Delsarte–Yudin bounds for 27 particles on a circle with the flat-topped repulsion exp(−(r/0.6)⁴)

N = 27 classical particles lie on the unit circle in ℝ², and r is the chord between two. The energy E sums exp(−(r/0.6)⁴) over all 351 pairs, and E₀ is its minimum. Particles may coincide.

Bounds are rounded outwards (lower ones down, upper ones up). Gaps and the slack on the trial come from the printed bounds, and shares of the slack are rounded so that they add up.

Write exp(−(r/0.6)⁴) as f(t), with t = x·y = 1 − r²/2. For a pair at the angle θ put P_k(t) = cos kθ. By the addition theorem, each structure factor S_k = 1 + (2/27) Σ_pairs P_k(t) is a sum of squares. For h = Σ c_k P_k,
E = 364.5 c₀ − 13.5 h(1) + Σ_pairs (f − h) + 13.5 Σ_(k≥1) c_k S_k,
so E₀ ≥ 364.5 c₀ − 13.5 h(1) if h ≤ f and c₁, c₂, … ≥ 0. Numerically f = 0.176 + 0.330 P₁ + 0.270 P₂ + 0.189 P₃ + 0.104 P₄ + 0.0339 P₅ − 0.0119 P₆ − 0.0324 P₇ − 0.0332 P₈ + … The negative P₆ term rules out h = f.

Linear programs find h, and interval arithmetic proves h ≤ f. The dual optimum (uncertified) gives a particle w partners at each contact point t, and its first negative S_k shows the least degree worth trying next. Up to degree 1 nothing beats h = 0 noticeably.
degree | t (w) with w ≥ 0.01 | f(t) | lower bound | next S_k ≤ −0.002 (k ≤ 30) | seconds
2 | −1 (8.9), 0.46 (17.1) | <10⁻¹², 0.0001 | 0.02 | S₃ = −25 | 0.03
3 | −0.713 (13.3), 0.672 (12.7) | <10⁻¹², 0.036 | 6.1 | S₄ = −25 | 0.04
4 | −1 (5.3), −0.338 (10.5), 0.74 (9.4), 1 (0.89) | <10⁻¹², <10⁻¹², 0.124, 1 | 27.8 | S₅ = −22 | 0.04
5 | −0.882 (8.4), −0.112 (8.2), 0.713 (7.3), 1 (2.2) | <10⁻¹², <10⁻¹², 0.079, 1 | 36.76 | S₆ = −12 | 0.03
7 | −1 (3.2), −0.727 (6.6), −0.038 (6.8), 0.689 (6.9), 1 (2.5) | <10⁻¹², <10⁻¹², <10⁻¹², 0.051, 1 | 38.373 | S₉ = −4.0 | 0.04
9 | −0.989 (3.6), −0.71 (6.3), −0.03 (6.7), 0.691 (6.9), 1 (2.5) | <10⁻¹², <10⁻¹², <10⁻¹², 0.052, 1 | 38.398 | S₁₀ = −3.9 | 0.04
12 | −1 (3), …, −0.066 (4.4), 0.066 (2.4), 0.698 (6.8), 1 (2.4) | <10⁻¹², …, <10⁻¹², 2×10⁻¹², 0.06, 1 | 38.482 | S₁₃ = −2.8 | 0.05
30 | −1 (3.4), −0.707 (6.8), 0 (6.8), 0.707 (6.8), 1 (2.4) | <10⁻¹², <10⁻¹², <10⁻¹², 0.071, 1 | 38.515 | – | 0.1

The best of 300 descents puts the particles on 8 sites, to within r = 0.02: 3 sites holding 4 and 5 sites holding 3. Pairs of sites lie at t = −1 (×1), −0.998 (×2), −0.996 (×1), −0.763 (×2), −0.723 (×2), −0.681 (×2), −0.657 (×2), −0.073 (×1), −0.046 (×2), 0.014 (×2), 0.046 (×3), 0.681 (×2), 0.701 (×2), 0.723 (×4). Its S_k start 0.12, 0.019, 0.0085, 0.036, 0.0014, 0.17, 1.5, 25. Its verified energy gives 38.515 ≤ E₀ ≤ 39.264. Random positions average 61.74, so the correlation energy (the amount that the upper bound saves) is 22.48. Relative to the correlation energy, the gap is 175% at degree 2, 148% at 3, 51% at 4, 11% at 5, 4.0% at 7, 3.9% at 9, 3.5% at 12 and 3.3% at 30.

A short certificate is exactly
h = 0.14228 + 0.2746 P₁ + 0.2373 P₂ + 0.1765 P₃ + 0.1076 P₄ + 0.0489 P₅ + 0.0128 P₆,
with h ≤ f proved on 24 subintervals. It has h(1) = 0.99998 against f(1) = 1, so E₀ ≥ 38.361. Its slack on the trial is 0.903. From unrounded values, the S_k supply 69.5% of that, including S₁ (51.3%), S₂ (6.7%), S₃ (2.3%), S₄ (5.8%) and S₆ (3.3%). The table shares out the rest, assigning the trial's pairs to the nearest local minimum of f − h.
t | P₁, P₂, P₃, P₄, P₅, P₆ | f | h | pairs | share of slack
−1 | −1, 1, −1, 1, −1, 1 | <10⁻¹² | −0.00002 | 45 | 0.5%
−0.728 | −0.728, 0.06, 0.641, −0.993, 0.805, −0.179 | <10⁻¹² | −0.00008 | 90 | 2.1%
−0.037 | −0.037, −0.997, 0.111, 0.989, −0.184, −0.975 | <10⁻¹² | −0.00003 | 91 | 4.6%
0.689 | 0.689, −0.051, −0.759, −0.995, −0.612, 0.151 | 0.05053 | 0.05052 | 92 | 23.2%
1 | 1, 1, 1, 1, 1, 1 | 1.00000 | 0.99998 | 33 | 0.1%

The same h gives E₀ ≥ 0.07114N² − 0.49999N for every N.
N | lower | trial's sites × occupancy | upper
25 | 31.962 | 1×4 + 7×3 | 32.464
26 | 35.090 | 2×4 + 6×3 | 35.847
27 | 38.361 | 3×4 + 5×3 | 39.264
28 | 41.774 | 4×4 + 4×3 | 42.747
29 | 45.329 | 5×4 + 3×3 | 46.226

Must particles come close? If all pairs have r ≥ r₀, h ≤ f is only needed there, and degree 30 gives E ≥ 38.616 for r₀ = 0.02, E ≥ 39.143 for r₀ = 0.05 and E ≥ 42.48 for r₀ = 0.1. The last exceeds the upper bound, so every ground state has a pair with r < 0.1.